Three quarks of masses 1, 3/2 and 3/2 with linear forces alone

In the 3D continuum (ħ = 1), with no exchange symmetry imposed, H = p₁²/2 + p₂²/3 + p₃²/3 + Σ rᵢⱼ. Bound the lowest energy E at zero total momentum.

Final and intermediate bounds are rounded outwards (lower ones down, upper ones up), with their coefficients rounded in the safe direction. Gaps come from the printed numbers.

1. Sharing the kinetic energy. Each of these momenta is conjugate to its pair's separation, and is squared using p₁ + p₂ + p₃ = 0:
k₁₂ = 0.56p₁ − 0.44p₂, k₁₂² = 0.56p₁² + 0.44p₂² − 0.2464p₃²
k₁₃ = 0.56p₁ − 0.44p₃, k₁₃² = 0.56p₁² − 0.2464p₂² + 0.44p₃²
k₂₃ = p₂/2 − p₃/2, k₂₃² = −p₁²/4 + p₂²/2 + p₃²/2
The kinetic energy is at least 0.547k₁₂² + 0.547k₁₃² + 0.454k₂₃², term by term:
p₁²: 0.56·0.547 + 0.56·0.547 − (1/4)·0.454 ≤ 1/2
p₂²: 0.44·0.547 − 0.2464·0.547 + (1/2)·0.454 ≤ 1/3
p₃²: −0.2464·0.547 + 0.44·0.547 + (1/2)·0.454 ≤ 1/3

2. The pairs. H is at least the sum of three pair Hamiltonians, each its ak² plus its potential. If φu > 0 and Q = r(h − ε)(φu)/φ ≥ 0, then h ≥ ε, by Barta's inequality. The polynomial u is the series solution of Q = 0, cut off and rounded down.
As 0.547 ≥ 1/1.83, pairs 12 and 13 are each at least h/1.83, with h = −∇² + 1.83r.
ε = 3.40, φ = exp(−2.4r): Q = −ru″ − (2 − 4.8r)u′ + (4.8 − 9.16r + 1.83r²)u.
Then u = 1 + 2.4r + 2.31r² + 1.09r³ gives Q ≥ 0.02r + 0.03r² + 4.160r³ − 5.758r⁴ + 1.994r⁵ ≥ 0, as 5.758² ≤ 4·4.160·1.994.
As 0.454 ≥ 1/2.21, pair 23 is at least h/2.21, with h = −∇² + 2.21r.
ε = 3.85, φ = exp(−2.5r): Q = −ru″ − (2 − 5r)u′ + (5 − 10.1r + 2.21r²)u.
Then u = 1 + 2.5r + 2.48r² + 1.18r³ gives Q ≥ 0.02r + 4.077r³ − 6.438r⁴ + 2.607r⁵ ≥ 0, as 6.438² ≤ 4·4.077·2.607.
So E ≥ 3.40/1.83 + 3.40/1.83 + 3.85/2.21 ≥ 5.457.

3. A Gaussian. Take ψ = exp(−(3r₁₂² + 3r₁₃² + 4r₂₃²)/2), and read its coefficients as conductances, with Laplacian
L = [6, −3, −3; −3, 7, −4; −3, −4, 7].
With node 3 grounded, its inverse is [7, 3; 3, 6]/33.
The resistances Rᵢⱼ are 7 (12), 7 (13) and 6 (23), over 33. Each component of rᵢⱼ has the variance Rᵢⱼ/2, so ⟨r⟩ = 2√(R/π) and ⟨1/r⟩ = 2/√(πR), while ⟨pᵢ²⟩ = 3Lᵢᵢ/2. The kinetic energy is (3/4)(6 + 7/(3/2) + 7/(3/2)) = 23/2, and Σ⟨r⟩ = 2(√7 + √7 + √6)/√(33π) ≤ 1.5206.

4. The upper bound. Stretching that state by t gives ⟨H⟩ ≤ 23/(2t²) + 1.5206t. At t = 2.5, E ≤ 5.642.

Result: 5.457 ≤ E ≤ 5.642. The gap is 10.1% of the trial state's kinetic energy, (23/2)/2.5² = 1.84. Exact pair levels, which guided each ε, would give 5.618, and a basis of Gaussians gives 5.628 (both uncertified).

Second case. With no exchange symmetry imposed, H = p₁²/2 + p₂²/3 + p₃²/3 + Σ (rᵢⱼ − 1/(10rᵢⱼ)).

1. Sharing the kinetic energy. As in the last case.

2. The pairs.
As 0.547 ≥ 1/1.83, pairs 12 and 13 are each at least h/1.83, with h = −∇² − 0.183/r + 1.83r.
ε = 3.21, φ = exp(−2.4r): Q = −ru″ − (2 − 4.8r)u′ + (4.617 − 8.97r + 1.83r²)u.
Then u = 1 + 2.30r + 2.11r² + 0.933r³ gives Q ≥ 0.017 + 0.0291r + 0.00087r² + 3.025r³ − 4.508r⁴ + 1.707r⁵ ≥ 0, as 4.508² ≤ 4·3.025·1.707.
As 0.454 ≥ 1/2.21, pair 23 is at least h/2.21, with h = −∇² − 0.221/r + 2.21r.
ε = 3.61, φ = exp(−2.5r): Q = −ru″ − (2 − 5r)u′ + (4.779 − 9.86r + 2.21r²)u.
Then u = 1 + 2.38r + 2.23r² + 0.975r³ gives Q ≥ 0.019 + 0.03402r + 0.00037r² + 2.556r³ − 4.686r⁴ + 2.154r⁵ ≥ 0, as 4.686² ≤ 4·2.556·2.154.
So E ≥ 3.21/1.83 + 3.21/1.83 + 3.61/2.21 ≥ 5.141.

3. A Gaussian. Take ψ = exp(−(3r₁₂² + 3r₁₃² + 4r₂₃²)/2), and read its coefficients as conductances, with Laplacian
L = [6, −3, −3; −3, 7, −4; −3, −4, 7].
With node 3 grounded, its inverse is [7, 3; 3, 6]/33.
The resistances Rᵢⱼ are 7 (12), 7 (13) and 6 (23), over 33. The kinetic energy is (3/4)(6 + 7/(3/2) + 7/(3/2)) = 23/2, Σ⟨1/r⟩ = 2√(33/π)·(1/√7 + 1/√7 + 1/√6) ≥ 7.5462, and Σ⟨r⟩ = 2(√7 + √7 + √6)/√(33π) ≤ 1.5206.

4. The upper bound. Stretching that state by t gives ⟨H⟩ ≤ 23/(2t²) + 1.5206t − 0.75462/t. At t = 2.4, E ≤ 5.332.

Result: 5.141 ≤ E ≤ 5.332. The gap is 9.55% of the trial state's kinetic energy, (23/2)/2.4² ≈ 2.00. Exact pair levels would give 5.300, and a basis of Gaussians gives 5.313 (both uncertified).